The transverse-field Ising model on a wheel of 10 with spokes to alternate sites, at Γ = 3

With Pauli matrices on 11 sites, H = C − Γ Σ Xᵢ and C = Σ J ZᵢZⱼ over 15 bonds:
J = 1 on 1–2, 1–10, 1–11, 2–3, 3–4, 3–11, 4–5, 5–6, 5–11, 6–7, 7–8, 7–11, 8–9, 9–10, 9–11
Bound the lowest energy E₀.

Bounds are rounded outwards (lower ones down, upper ones up), and the values g(b) are rounded down before they are summed. Errors come from the printed bounds.

C is least, −15, in 2 configurations, such as {1,3,5,7,9} down. So −15 − 11×3 = −48 ≤ E₀ ≤ −33, the energy with every X = 1. Give each site half of its bonds' energy, of size at most ½Σ|J|. Xᵢ anticommutes with that, so E₀ ≥ −5×√(3² + 1²) − 5×√(3² + 1.5²) − √(3² + 2.5²) ≥ −36.488.

No off-diagonal element is positive, so E₀ ≥ min Hψ/ψ over configurations, for any ψ > 0 (Barta). Take ψ = r^(C/2) with r = 0.8524. If flipping site i raises C by 2bᵢ, then Hψ/ψ = Σ g(bᵢ) with g(b) = −b/2 − 3×0.8524ᵇ, which is at least −3.851 at b = 5, −3.359 at 3, −3.18 at 2, −3.058 at 1, −3 at 0, −3.02 at −1, −3.129 at −2, −3.344 at −3, −4.167 at −5. The worst configuration at each value of C:
C | configurations | down spins of the worst | Hψ/ψ
−15 | 2 | {1,3,5,7,9} | g(5) + 5g(3) + 5g(2) ≥ −36.546
−11 | 10 | {1,2,3,5,7,9} | g(5) + 3g(3) + 4g(2) + 2g(1) + g(−2) ≥ −35.893
−9 | 40 | {1,3,5,7} | 5g(3) + 3g(2) + 2g(0) + g(−3) ≥ −35.679
−7 | 60 | {1…5,7,9} | g(5) + 2g(3) + 3g(2) + 2g(1) + g(−1) + 2g(−2) ≥ −35.503
−5 | 162 | {2,4,6,8,10} | 5g(2) + 5g(1) + g(−5) ≥ −35.357
−3 | 340 | {1,3,5} | 3g(3) + 2g(2) + g(1) + 2g(0) + g(−2) + 2g(−3) ≥ −35.312
−1 | 410 | {2,4,6,8} | 4g(2) + 3g(1) + 2g(−1) + g(−2) + g(−5) ≥ −35.23
1 | 410 | {1…9} | g(5) + g(2) + 2g(1) + 3g(−1) + 4g(−2) ≥ −34.723
3 | 340 | {2,4,6} | 3g(2) + 2g(1) + 2g(−1) + 2g(−2) + g(−3) + g(−5) ≥ −35.465
5 | 162 | {1,4} | g(3) + g(2) + 2g(0) + 2g(−1) + 2g(−2) + 3g(−3) ≥ −34.869
7 | 60 | {2,4} | 2g(2) + g(1) + 2g(−1) + 3g(−2) + 2g(−3) + g(−5) ≥ −35.7
9 | 40 | {1} | g(3) + 2g(0) + 3g(−2) + 5g(−3) ≥ −35.466
11 | 10 | {2} | g(2) + 2g(−1) + 4g(−2) + 3g(−3) + g(−5) ≥ −35.935
15 | 2 | {} | 5g(−2) + 5g(−3) + g(−5) ≥ −36.532
So Barta's bound is E₀ ≥ −36.546.

The eigenvector certifies −34.34843 ≤ E₀ ≤ −34.34842. It has mean X ≈ 0.95, and weight ≈ 0.016 on the 2 minima of C. Optimized Barta and Rayleigh bounds, with sizes counted after symmetry, and errors from that upper end relative to the 1.34842 that it gains below −33:
  log ψ ∝ C (1 parameter): −36.537 (162%) and −34.310 (2.8%)
  a weight per bond (2 parameters): −36.390 (151%) and −34.310 (2.8%)
  + ZᵢZⱼ at distance 2 (6 parameters): −34.767 (31%) and −34.3457 (0.20%)
  + all ZᵢZⱼ (9 parameters): −34.497 (11%) and −34.34802 (0.030%)
  + any function of each bᵢ (13 parameters): −34.412 (4.7%) and −34.34829 (<0.01%)
Minimizing ⟨H⟩ subject only to ⟨O†O⟩ ≥ 0 needs no enumeration. It gives −34.406 (4.3%; 30 moments) with O spanned by 1 and single Paulis, −34.406 (4.3%; 53 moments) with bond ZZ too and −34.3501 (0.12%; 278 moments, 0.3 s) with all bond strings.

The two simple lower bounds at other fields, each retuned:
Γ | anticommutation ≥ | r | Barta ≥ | E₀ ≤
0.25 | −15.27 | 0.483 | −15.44 | −15.13
1 | −18.78 | 0.678 | −19.01 | −17.20
10 | −111.12 | 0.9514 | −111.13 | −110.37